Casimir bounds for spins 3/2 on a gyroelongated triangular bipyramid

All 8 sites have spin s = 3/2. H = Σ J Sᵢ·Sⱼ over 18 bonds:
J = 1 on the path 1–2–…–6, 1–3, 1–4, 1–5, 1–7, 2–5, 2–6, 2–7, 3–6, 3–7, 4–6, 4–8, 5–8, 6–8
Bound E₀, the lowest of its 65,536 energies, by splitting H into solvable pieces.

Bounds are rounded outwards (lower ones down, upper ones up). Gaps, the slack and its shares come from the printed numbers.

If H is a sum of pieces, E₀ is at least the sum of their lowest eigenvalues. S(A) sums the spins on the sites A, so S(A)² = Σ s(s+1) + 2Σ Sᵢ·Sⱼ. Two such spins of sizes a and b, coupled to c (written a ⊗ b → c), have S(A)·S(B) = [c(c+1) − a(a+1) − b(b+1)]/2. Images are under the 12 symmetries generated by (1 2)(4 6), (2 3)(4 5) and (1 5)(2 4)(3 6)(7 8).

Minimizing each bond, E₀ ≥ −18×(3/2)×(3/2 + 1) = −67.5. That would need S₁·S(2,3,4,5,7) = −5×3.75 = −18.75, below its minimum −12.75.

A star is a site with some of its neighbours. A linear program shares the couplings among stars:
  0.5 S₁·S(2,3,4,5,7) ≥ −0.5×(3/2)×(15/2 + 1) = −6.375 [6 images]
  0.5 S₇·S(1,2,3) ≥ −0.5×(3/2)×(9/2 + 1) = −4.125; likewise S₈·S(4,5,6)
Pairs in several pieces get their full J: 2×0.5 = 1 on 1–2, 1–4, 1–7 (and pairs equivalent by symmetry). So E₀ ≥ −6×6.375 − 2×4.125 = −46.5. No weights do better: ⟨Sᵢ·Sⱼ⟩ = −2.25 on 1–2, 1–3, 2–3, 4–5, 4–6, 5–6; −2.75 on 1–4, 1–5, 1–7, 2–5, 2–6, 2–7, 3–4, 3–6, 3–7, 4–8, 5–8, 6–8 obeys all such inequalities at this energy. But it makes S(1,2,3,7)² = 15 + 2×(−3×2.25 − 3×2.75) = −15, below its minimum 0.

Adding triangles and tetrahedra:
  0.25 S(1,2,5)² ≥ 0.25×(1/2)×(3/2) = 0.1875; likewise S(1,3,4)², S(1,4,5)², S(2,3,6)², S(2,5,6)² and S(3,4,6)²
  0.25 S(1,2,7)² ≥ 0.25×(1/2)×(3/2) = 0.1875; likewise S(1,3,7)², S(2,3,7)², S(4,5,8)², S(4,6,8)² and S(5,6,8)²
Pairs in several pieces get their full J: 2×0.5 = 1 on 1–2, 1–4, 1–7 (and pairs equivalent by symmetry). Subtract the squares' s(s+1) terms, 9×3.75 = 33.75. So E₀ ≥ 6×0.1875 + 6×0.1875 − 33.75 = −31.5. Bicliques such as S(1,6)·S(2,3,4,5) gain nothing.

S(A)², S(B)² and S(A)·S(B) commute, so mixed pieces are solvable too, bonded or not:
  (37/125) S₁·S(2,3,4,5,7) + (8/125) S(2,3,4,5,7)² is least at 3/2 ⊗ 5/2 → 1: (37/125)×(−21/4) + (8/125)×(35/4) = −497/500 [6 images]
  (4/125) S₁·S(2,4,5,7) + (3/500) S(2,4,5,7)² is least at 3/2 ⊗ 4 → 5/2: (4/125)×(−15/2) + (3/500)×20 = −3/25 [12 images]
  (3/20) S₇·S(1,2,3) + (27/1000) S(1,2,3)² is least at 3/2 ⊗ 7/2 → 2: (3/20)×(−27/4) + (27/1000)×(63/4) = −2349/4000 [2 images]
  −(3/125) S₇·S(4,5,6) + (1/200) S(4,5,6)² is least at 3/2 ⊗ 7/2 → 5: −(3/125)×(21/4) + (1/200)×(63/4) = −189/4000 [2 images]
  −(7/25) S₁·S(6,8) + (21/200) S(6,8)² is least at 3/2 ⊗ 2 → 7/2: −(7/25)×3 + (21/200)×6 = −21/100 [6 images]
Pairs in several pieces get their full J: 2×37/125 + 2×16/125 + 27/500 + 2×4/125 + 2×3/250 + 1/100 = 1 on 1–2; 2×37/125 + 2×16/125 + 4×4/125 + 2×3/250 = 1 on 1–4; 4×16/125 + 4×3/250 − 2×7/25 = 0 on 1–6; 37/125 + 21/100 + 3/20 + 2×16/125 + 2×4/125 + 2×3/250 = 1 on 1–7; 2×16/125 + 4×3/250 − 3/125 − 7/25 = 0 on 1–8 (and pairs equivalent by symmetry). Subtract the squares' s(s+1) terms, (183/50)×(15/4) = 549/40. So E₀ ≥ −6×497/500 − 12×3/25 − 2×2349/4000 − 2×189/4000 − 6×21/100 − 549/40 = −11829/500.

Any state's mean energy bounds E₀ from above. A collinear state with 2, 3, 4, 5 down frustrates 1–7, 2–3, 2–5, 3–4, 4–5, 6–8 and gives −12×2.25 + 6×2.25 = −13.5. In a coupled state Sᵢ acts as gᵢS(A) (projection theorem), with g = 1 at first. Joining A to B adds the energy K times the product S(A)·S(B), where K = Σ J gᵢgⱼ over the bonds between them:
  Align S(1,3) to 3: g = 1/2, inner bonds 1×2.25 = 2.25.
  Align S(2,4) to 3: g = 1/2.
  Align S(5,6) to 3: g = 1/2, inner bonds 1×2.25 = 2.25.
  S(5,6) with S₈, 3 ⊗ 3/2 → 3/2: product (3.75 − 12 − 3.75)/2 = −6, K = 2×1×(1/2) = 1, energy −6; g scales by (12 − 6)/3.75 = 8/5 and −3/5.
  S(2,4) with S(5,6,8), 3 ⊗ 3/2 → 3/2: product (3.75 − 12 − 3.75)/2 = −6, K = 4×1×(1/2)×(4/5) + 1×(−3/5)×(1/2) = 1.3, energy −7.8; g scales by (12 − 6)/3.75 = 8/5 and −3/5.
  S(1,3) with S₇, 3 ⊗ 3/2 → 3/2: product (3.75 − 12 − 3.75)/2 = −6, K = 2×1×(1/2) = 1, energy −6; g scales by (12 − 6)/3.75 = 8/5 and −3/5.
  S(1,3,7) with S(2,4,5,6,8), 3/2 ⊗ 3/2 → 0: product (0 − 3.75 − 3.75)/2 = −3.75, K = 4×1×(4/5)×(4/5) + 2×1×(−12/25)×(4/5) + 1×(−3/5)×(4/5) = 1.312, energy −4.92.
So E₀ ≤ 2×2.25 − 2×6 − 7.8 − 4.92 = −20.22, with S = 0.

method | certified E₀ | relative gap to −22.469
18 bonds | ≥ −67.500 | 200%
+ 164 stars | ≥ −46.500 | 107%
+ 16 triangles and tetrahedra | ≥ −31.500 | 40%
+ 48 bicliques | ≥ −31.500 | 40%
28 pieces as above | ≥ −23.658 | 5.3%
best mixed pieces found (<0.1 s) | ≥ −23.649 | 5.3%
SDP, ⟨O†O⟩ ≥ 0 for O linear in the spins (6 moments, <0.1 s) | ≥ −28.126 | 25%
SDP, O quadratic (59 moments, <0.1 s) | ≥ −23.318 | 3.8%
collinear | ≤ −13.500 | 40%
coupled | ≤ −20.220 | 10%
matrix-product state (44 multiplets kept, S = 0, 0.7 s) | ≤ −22.469 | 0

Uncertified ⟨Sᵢ·Sⱼ⟩, averaged over images, in the matrix-product state (coupled state in brackets): −0.06 (−0.85) on 1–2, −1.93 (−1.12) on 1–4, −1.75 (−1.40) on 1–7. The last split's slack, −22.469 + 23.658 = 1.189, divides among its pieces by how far their means in that state (from unrounded correlations) exceed their minima:
piece | mean | minimum | share with images
−0.28 S₁·S(6,8) + 0.105 S(6,8)² | −0.137 | −0.21 | 37%
0.296 S₁·S(2,3,4,5,7) + 0.064 S(2,3,4,5,7)² | −0.948 | −0.994 | 23%
0.032 S₁·S(2,4,5,7) + 0.006 S(2,4,5,7)² | −0.098 | −0.12 | 22%
0.15 S₇·S(1,2,3) + 0.027 S(1,2,3)² | −0.494 | −2349/4000 | 16%
−0.024 S₇·S(4,5,6) + 0.005 S(4,5,6)² | −0.035 | −189/4000 | 2%